Randomly cut springs in a harmonic comb: the zero-point energy

Atoms of mass 1 (A) and 2 (B) on the infinite comb (a backbone of A sites, each with one B site hanging from it) have one displacement x each. An A site (1/2 of all) has 2 backbone bonds and 1 tooth bond, and a B site has 1 tooth bond. A bond costs ½K(x_i − x_j)², with K = 1 (backbone) and 3 (tooth), and each site has a tether 2x². Independently, with probability 1/2, each backbone bond is removed.
Bound the quantum ground-state energy per atom, e, with ħ = 1.

Bounds and ranges, including those in percent, are rounded outwards (lower ends down, upper ends up). Gaps and other percentages come from the printed bounds.

Let ξ = 1 or 0 be the factor on a backbone bond's stiffness, so that ξ_k = ⟨ξᵏ⟩ = 1/2 for every k ≥ 1. With D the force-constant matrix in mass-weighted coordinates, e = ½ tr √D per atom. This is 1.193365 to 1.193366 if every ξ = 1, and 1.102391 to 1.102392 if every ξ = 0. It is jointly concave in the ξ's and, as a trace norm, jointly convex in their square roots. By Jensen's inequality, the uniform crystal with ξ = 1/2 gives e ≤ 1.1502, and that with ξ = 1/4 = ⟨√ξ⟩² gives e ≥ 1.1269. Raising one ξ lowers D^(−1/2), and with it the slope of e in any other, so e is also concave in the probability. Two pure domains thus give e ≥ 1/2 × 1.193365 + 1/2 × 1.102391 ≥ 1.1478.

At most μ₀ = 1 mode per atom can have ω > 0. The moments μ_k = tr Dᵏ per atom are sums over closed walks on the springs. Staying on one has the weight K(1/m_i + 1/m_j), and stepping to another at the same atom ±K/m (a tether is a spring with one end fixed). Using one backbone bond j times brings a factor ξ_j:
μ₁ = 21/4 + ξ₁ = 23/4
μ₂ = 281/8 + 14ξ₁ + 2ξ₂ + ξ₁² = 347/8
μ₃ = 4221/16 + (321/2)ξ₁ + 42ξ₂ + 21ξ₁² + 4ξ₃ + 6ξ₁ξ₂ = 5981/16
μ₄ = 66161/32 + 1687ξ₁ + 624ξ₂ + 312ξ₁² + 112ξ₃ + 168ξ₁ξ₂ + 8ξ₄ + 16ξ₁ξ₃ + 9ξ₂² + 2ξ₁²ξ₂ = 109105/32

Now 2e sums ω over the modes, and μ_k sums ω²ᵏ. By Hölder's inequality, e ≤ ½√(μ₀μ₁) ≤ 1.1990 and e ≥ ½√(μ₁³/μ₂) ≥ 1.0467. Polynomials that are nonnegative for ω ≥ 0 and have no odd power beyond ω, summed over the modes, do better:
(ω − 1.5)²(ω − 3)²(ω² + 9ω + 24.75) = ω⁶ − 27ω⁴ + 379.6875ω² − 820.125ω + 501.1875 ≥ 0, so 1640.25e ≤ 501.1875μ₀ + 379.6875μ₁ − 27μ₂ + μ₃, or e ≤ 1.1505.
ω(ω − 2)²(ω − 3)²(31ω³ + 310ω² + 1111ω + 1500) = 31ω⁸ − 842ω⁶ + 8623ω⁴ − 50004ω² + 54000ω ≥ 0, so 108000e ≥ 50004μ₁ − 8623μ₂ + 842μ₃ − 31μ₄, or e ≥ 1.1347.

Such polynomials with n double roots need the moments up to μ_2n, and the best roots are Gauss nodes. The moments are exact, from an expansion in the fluctuations of ξ with the listed number of terms.
n | μ_2n/μ_(2n−1) | terms | e ≥ | e ≤ | gap/upper bound | seconds from n − 1 to n
2 | 9.12 | 39 | 1.1378 | 1.1497 | 1.0% | 0.002
3 | 9.57 | 119 | 1.148375 | 1.148600 | 0.020% | 0.003
4 | 9.87 | 308 | 1.148532 | 1.148583 | 0.0044% | 0.004
5 | 10.1 | 732 | 1.148575 | 1.148578 | 0.00026% | 0.005
In all, 1.148575 ≤ e ≤ 1.148578.

The random mixture lies 0.060% to 0.061% above two pure domains. At other probabilities, with n = 15:
probability | μ₁ | μ₂ | e ≥ | e ≤ | excess over domains
0.1 | 6.15 | 50.335 | 1.184521 | 1.184522 | 0.021% to 0.022%
0.25 | 6 | 47.6875 | 1.171147 | 1.171148 | 0.044% to 0.045%
0.75 | 5.5 | 39.1875 | 1.125658 | 1.125659 | 0.046% to 0.047%
0.9 | 5.35 | 36.735 | 1.111739 | 1.111740 | 0.022% to 0.023%